A nuclear rotor with two frozen quasiparticles at spin 11: bounds from sums of squares

A rigid core with rotational constants a_k = 6, 1, 2 carries a fixed angular momentum j = (9/2, 0, 11/2). Its energy is Σ a_k (S_k − j_k)², less the constant 182. On the 23 states of S = 11, with [S_x, S_y] = iS_z,
H = 6 S_x² + S_y² + 2 S_z² − 54 S_x − 22 S_z.
Bound the lowest eigenvalue E.

Bounds are rounded outwards (lower ones down, upper ones up). Gaps and percentages come from the printed numbers, unless stated otherwise.

A coherent state along the unit vector n has ⟨S_x²⟩ = 115.5 n_x² + 5.5, so ⟨H⟩ = 693 n_x² + 115.5 n_y² + 231 n_z² − 594 n_x − 242 n_z + 49.5. At n = (0.49, 0, √0.7599), E ≤ −110.5. At the unrounded minimum the curvatures of ⟨H⟩/S are 4.304 and 88.80, so harmonic fluctuations would lower its −110.60 by (√88.80 − √4.304)²/4, to −124.10 (uncertified). With m the projection on the unrounded best n, the states m = 10 and 9 lie 46.6 and 93.0 above m = 11, and |⟨11|H|9⟩| ≈ 30.6. Mixing m ≥ 9 gives E ≤ −119.93, m ≥ 7 gives E ≤ −122.38, m ≥ 3 gives E ≤ −123.42 and m ≥ −5 gives E ≤ −123.50.

Berezin–Lieb. H is an integral over coherent-state projectors, which resolve the identity, of a function found by S_x → 12 n_x and S_x² → 12·12.5 n_x² − 6. So E is at least that function's minimum on the sphere. The function is 900 n_x² + 150 n_y² + 300 n_z² − 648 n_x − 264 n_z − 54. Adding −150 (n² − 1) and completing squares, E ≥ −54 + 150 − 324²/750 − 132²/150 ≥ −160.2.

Real squares. Adding −0.9 times the Casimir S_x² + S_y² + S_z² = 132 gives H − 118.8 = 5.1 S_x² + 0.1 S_y² + 1.1 S_z² − 54 S_x − 22 S_z. Completing each square, E ≥ 118.8 − 27²/5.1 − 11²/1.1 ≥ −134.2. Equality would need the sharp values S_x ≈ 5.29, S_y = 0 and S_z = 10, against ΔS_x ΔS_y ≥ |⟨S_z⟩|/2 = 5.

Complex squares are positive too, and bring in the commutators:
A = 5.19 S_x + 0.9 iS_y − 26.9, A†A = 26.9361 S_x² + 0.81 S_y² − 279.222 S_x − 4.671 S_z + 723.61,
B = 1.19 S_z − 0.2 iS_y − 10.55, B†B = 0.04 S_y² + 1.4161 S_z² − 0.238 S_x − 25.109 S_z + 111.3025.
With −0.81 times the Casimir,
H − 106.92 = 5.19 S_x² + 0.19 S_y² + 1.19 S_z² − 54 S_x − 22 S_z = A†A/5.19 + B†B/1.19 + r S_y² − 26.9²/5.19 − 10.55²/1.19,
where r = 0.19 − 0.9²/5.19 − 0.2²/1.19 ≈ 0.00032 > 0. So E ≥ 106.92 − 26.9²/5.19 − 10.55²/1.19 ≥ −126.04.

Diagonalization gives E ≤ −123.5077, which is about 12.9 below the best coherent state's −110.60. Gaps are shares of that 12.9. The ground state's unrounded moments give ⟨A†A/5.19⟩ ≈ 0.87, ⟨B†B/1.19⟩ ≈ 1.6 and ⟨r S_y²⟩ ≈ 0.0057. The harmonic estimate is too low by 4.6%. The best sums of squares of polynomials of degree d in the spin give these bounds, beside the (uncertified) moments of their dual solutions. Each row has its own certificate, which isn't printed, so d = 1 can beat the rounded squares above.
d | operators | E ≥ | gap | ⟨S_x²⟩ | ⟨S_y²⟩ | ⟨S_z²⟩ | ⟨S_x⟩ | ⟨S_z⟩ | time
1 | 4 | −125.9032 | 19% | 27.82 | 24.62 | 79.56 | 5.20 | 8.90 | 30 ms
2 | 9 | −123.5089 | 0.0093% | 28.59 | 17.96 | 85.45 | 5.23 | 9.15 | 60 ms
exact | – | −123.5078 | – | 28.59 | 17.95 | 85.46 | 5.23 | 9.15 | –

For other spins, with the linear terms multiplied by S/11, the energy, that scale and each method's gap are below. The row S = 11 uses the figures above, and the others unrounded ones.
S | E ≤ | scale | Berezin–Lieb | real squares | d = 1 | d = 2
5/2 | −2.1 | 2.09 | 561% | 140% | 64% | 0.22%
11/2 | −25.1 | 5.74 | 357% | 101% | 32% | ≤0.01%
11 | −123.5 | 12.9 | 284% | 83% | 19% | 0.0093%
22 | −536.6 | 27.8 | 250% | 71% | 11% | ≤0.01%
44 | −2227.1 | 58.4 | 232% | 64% | 6.1% | ≤0.01%